Casimir bounds for spins 1/2 on a tetrahedron with a dangling site on each vertex

All 8 sites have spin s = 1/2. H = Σ J Sᵢ·Sⱼ over 10 bonds:
J = 3 on 1–2, 1–3, 1–4, 2–3, 2–4, 3–4
J = −1 on 1–5, 2–6, 3–7, 4–8
Bound E₀, the lowest of its 256 energies, by splitting H into solvable pieces.

Bounds are rounded outwards (lower ones down, upper ones up). Gaps, the slack and its shares come from the printed numbers.

If H is a sum of pieces, E₀ is at least the sum of their lowest eigenvalues. S(A) sums the spins on the sites A, so S(A)² = Σ s(s+1) + 2Σ Sᵢ·Sⱼ. Two such spins of sizes a and b, coupled to c (written a ⊗ b → c), have S(A)·S(B) = [c(c+1) − a(a+1) − b(b+1)]/2. Images are under the 24 symmetries generated by (3 4)(7 8), (1 2)(5 6) and (2 3)(6 7).

Minimizing each bond, E₀ ≥ −6×3×(1/2)×(1/2 + 1) − 4×(1/2)×(1/2) = −14.5. That would need S₁·S(2,3,4) = −3×0.75 = −2.25, below its minimum −1.25.

A star is a site with some of its neighbours. A linear program shares the couplings among stars:
  1.5 S₁·S(2,3,4) ≥ −1.5×(1/2)×(3/2 + 1) = −1.875; likewise S₂·S(1,3,4), S₃·S(1,2,4) and S₄·S(1,2,3)
  −S₁·S₅ ≥ −(1/2)×(1/2) = −0.25; likewise S₂·S₆, S₃·S₇ and S₄·S₈
Pairs in several pieces get their full J: 2×1.5 = 3 on 1–2 (and pairs equivalent by symmetry). So E₀ ≥ −4×1.875 − 4×0.25 = −8.5. No weights do better: ⟨Sᵢ·Sⱼ⟩ = −5/12 on 1–2, 1–3, 1–4, 2–3, 2–4, 3–4; 0.25 on 1–5, 2–6, 3–7, 4–8 obeys all such inequalities at this energy. But it makes S(1,2,3,4)² = 3 + 2×(−6×5/12) = −2, below its minimum 0.

Adding triangles and tetrahedra:
  1.5 S(1,2,3,4)² ≥ 0
  −S₁·S₅ ≥ −(1/2)×(1/2) = −0.25; likewise S₂·S₆, S₃·S₇ and S₄·S₈
Subtract the squares' s(s+1) terms, 6×0.75 = 4.5. So E₀ ≥ −4×0.25 − 4.5 = −5.5. Bicliques such as S(1,2)·S(3,4) gain nothing.

Any state's mean energy bounds E₀ from above. A collinear state with 2, 3, 6, 7 down frustrates 1–4, 2–3 and gives −4×0.75 − 4×0.25 + 2×0.75 = −2.5. In a coupled state Sᵢ acts as gᵢS(A) (projection theorem), with g = 1 at first. Joining A to B adds the energy K times the product S(A)·S(B), where K = Σ J gᵢgⱼ over the bonds between them:
  S₁ with S₄, 1/2 ⊗ 1/2 → 0: product (0 − 0.75 − 0.75)/2 = −0.75, K = 3, energy −2.25.
  S₂ with S₃, 1/2 ⊗ 1/2 → 0: product (0 − 0.75 − 0.75)/2 = −0.75, K = 3, energy −2.25.
  S₅ with S₈, 1/2 ⊗ 1/2 → 0: product (0 − 0.75 − 0.75)/2 = −0.75, K = 0, energy 0.
  S₆ with S₇, 1/2 ⊗ 1/2 → 0: product (0 − 0.75 − 0.75)/2 = −0.75, K = 0, energy 0.
So E₀ ≤ −2×2.25 = −4.5, with S = 0.

method | certified E₀ | relative gap to −4.9164
10 bonds | ≥ −14.5000 | 195%
+ 44 stars | ≥ −8.5000 | 73%
+ 5 triangles and tetrahedra | ≥ −5.5000 | 12%
+ 3 bicliques | ≥ −5.5000 | 12%
+ mixtures of S(A)², S(B)², S(A)·S(B) (<0.1 s) | ≥ −5.5000 | 12%
SDP, ⟨O†O⟩ ≥ 0 for O linear in the spins (4 moments, <0.1 s) | ≥ −7.5001 | 53%
SDP, O quadratic (20 moments, <0.1 s) | ≥ −4.9273 | 0.22%
collinear | ≤ −2.5000 | 49%
coupled | ≤ −4.5000 | 8.5%
diagonalization (blocks ≤ 28, <0.1 s) | −4.9165 to −4.9164 | 0

Uncertified ⟨Sᵢ·Sⱼ⟩, averaged over images, in the ground state (coupled state in brackets): −0.236 (−0.250) on 1–2, 0.166 (0.000) on 1–5. The last split's slack, −4.9164 + 5.5 = 0.5836, divides among its pieces by how far their means in that state (from unrounded correlations) exceed their minima:
piece | mean | minimum | share with images
−S₁·S₅ | −0.166 | −0.25 | 58%
1.5 S(1,2,3,4)² | 0.247 | 0 | 42%

Diagonalization finds S = 0 for the ground state. It puts other total spins, led by 1, above −4.7920, so at least 0.1244 higher.